Four bosons in a harmonic trap with a dimple, in one dimension

Four bosons (ħ = m = 1) move in the continuum on the whole line, in the potential v(x) = 0.25x² − 2 exp(−(x − 0.5)²/0.25). They have the Gaussian repulsion w(r) = exp(−4r²). E is the lowest level, and E′ the second level.

Bounds, including those on v, orbital energies and Onsager's cost, are rounded outwards (lower ones down, upper ones up). Gaps and the percentage recovered come from the printed numbers.

Cutting the line at ±6 with Neumann conditions can only lower E, and v ≥ 8.999 outside. With one, two, three or four particles out there, their repulsion dropped and the rest bounded as below, the energy is at least −0.603 + 8.999 = 8.396, −0.748 + 2 × 8.999 = 17.250, −0.570 + 3 × 8.999 = 26.427 or 4 × 8.999 = 35.996. So a lower bound for |x| < 6 holds on the whole line, up to 8.396.

Inside the cuts, orbitals 1 to 5 have energies of at least −0.570, 0.854, 1.596, 2.300, 3.044. Dropping w gives E ≥ −4 × 0.570 = −2.280.

Onsager: w is positive definite, so the four particles with countercharges 0.8, 1.1, 0.5 and 0.9 at −0.5, 0.25, 0.5 and 1 have energy ≥ 0, self-terms included. In place of their repulsion, v gains 0.8w(|x + 0.5|) + 1.1w(|x − 0.25|) + 0.5w(|x − 0.5|) + 0.9w(|x − 1|), at a cost of ½(4 + 0.8² + 1.1² + 0.5² + 0.9²)w(0) + 0.55w(0.25) + 0.45w(0.5) + 1.87w(0.75) + 0.4w(1) + 0.72w(1.5) ≤ 4.254. The new levels inside the cuts give E ≥ 4 × 0.676 − 4.254 = −1.550, recovering 34% of w's effect (about 2.15).

A preliminary trial state gives E ≤ −0.11. Bazley's inequality w ≥ P[P(w + c)⁻¹P]⁻¹P − c holds for any projection P and shift c > 0. If P keeps the orbital products with energy under the cutoff −0.11 + 6c, all others stay at or above −0.11, and a finite matrix gives the bound. Projected singly, the pairs in the orbitals (1,1,1,1), even or odd under exchange, would trade means for harmonic means:
pair | number | ⟨w⟩ | 1/⟨1/(w + 0.3)⟩ − 0.3
(1,1) even | 6 | 0.423 | 0.240
First order is about −2.280 + 6 × 0.423 ≈ 0.258. The cutoff 1.69 keeps seven states and gives −0.728. The best trial state's main configurations in the first eight orbitals have these uncertified weights.
orbitals | energy | in that matrix's lowest state | in the best trial state
(1,1,1,1) | −4 × 0.570 = −2.280 | 0.9074 | 0.8205
(1,1,1,3) | −3 × 0.570 + 1.596 = −0.114 | 0.0439 | 0.0843
(1,1,1,2) | −3 × 0.570 + 0.854 = −0.856 | 0.0347 | 0.0637
(1,1,1,4) | −3 × 0.570 + 2.300 = 0.590 | 0.0070 | 0.0096
(1,1,2,2) | −2 × 0.570 + 2 × 0.854 = 0.568 | 0.0032 | 0.0069
(1,1,2,3) | −2 × 0.570 + 0.854 + 1.596 = 1.310 | 0.0017 | 0.0048
(1,1,1,5) | −3 × 0.570 + 3.044 = 1.334 | 0.0021 | 0.0030
all others | – | under 0.0005 | 0.0072

Rayleigh–Ritz with walls at ±6 gives upper bounds, and gaps are relative to w's effect, 2.15.
c | cutoff | Neumann states | lower | upper | gap | time
0.3 | 1.69 | 7 | −0.73 | −0.08 | 30% | 50 ms
0.7 | 4.09 | 22 | −0.37 | −0.10 | 13% | 30 ms
1 | 5.89 | 54 | −0.27 | −0.11 | 7.4% | 50 ms
2 | 11.89 | 342 | −0.161 | −0.126 | 1.6% | 0.14 s
3 | 17.89 | 1287 | −0.1390 | −0.1293 | 0.45% | 1.2 s
So −0.1390 ≤ E ≤ −0.1293. The trial state has ⟨Σw⟩ ≈ 1.76 and largest natural occupations 3.950, 0.036, 0.012, 0.002.

The same method encloses the other states.
state | bound without w (inside the cuts) | main orbitals and weight | lower | upper | minus E
second level | −0.856 | (1,1,1,2), 76% | 0.8223 | 0.8307 | [0.9516, 0.9697]
third level | −0.114 | (1,1,1,3), 73% | 1.464 | 1.493 | [1.5933, 1.6320]

Other repulsions give:
w | E | E′ − E
0.1 exp(−4r²) | [−2.02929, −2.02852] | [1.36529, 1.36663]
0.25 exp(−4r²) | [−1.6716, −1.6672] | [1.2777, 1.2853]
0.5 exp(−4r²) | [−1.117, −1.104] | [1.141, 1.165]
1.5 exp(−4r²) | [0.614, 0.665] | [0.813, 0.911]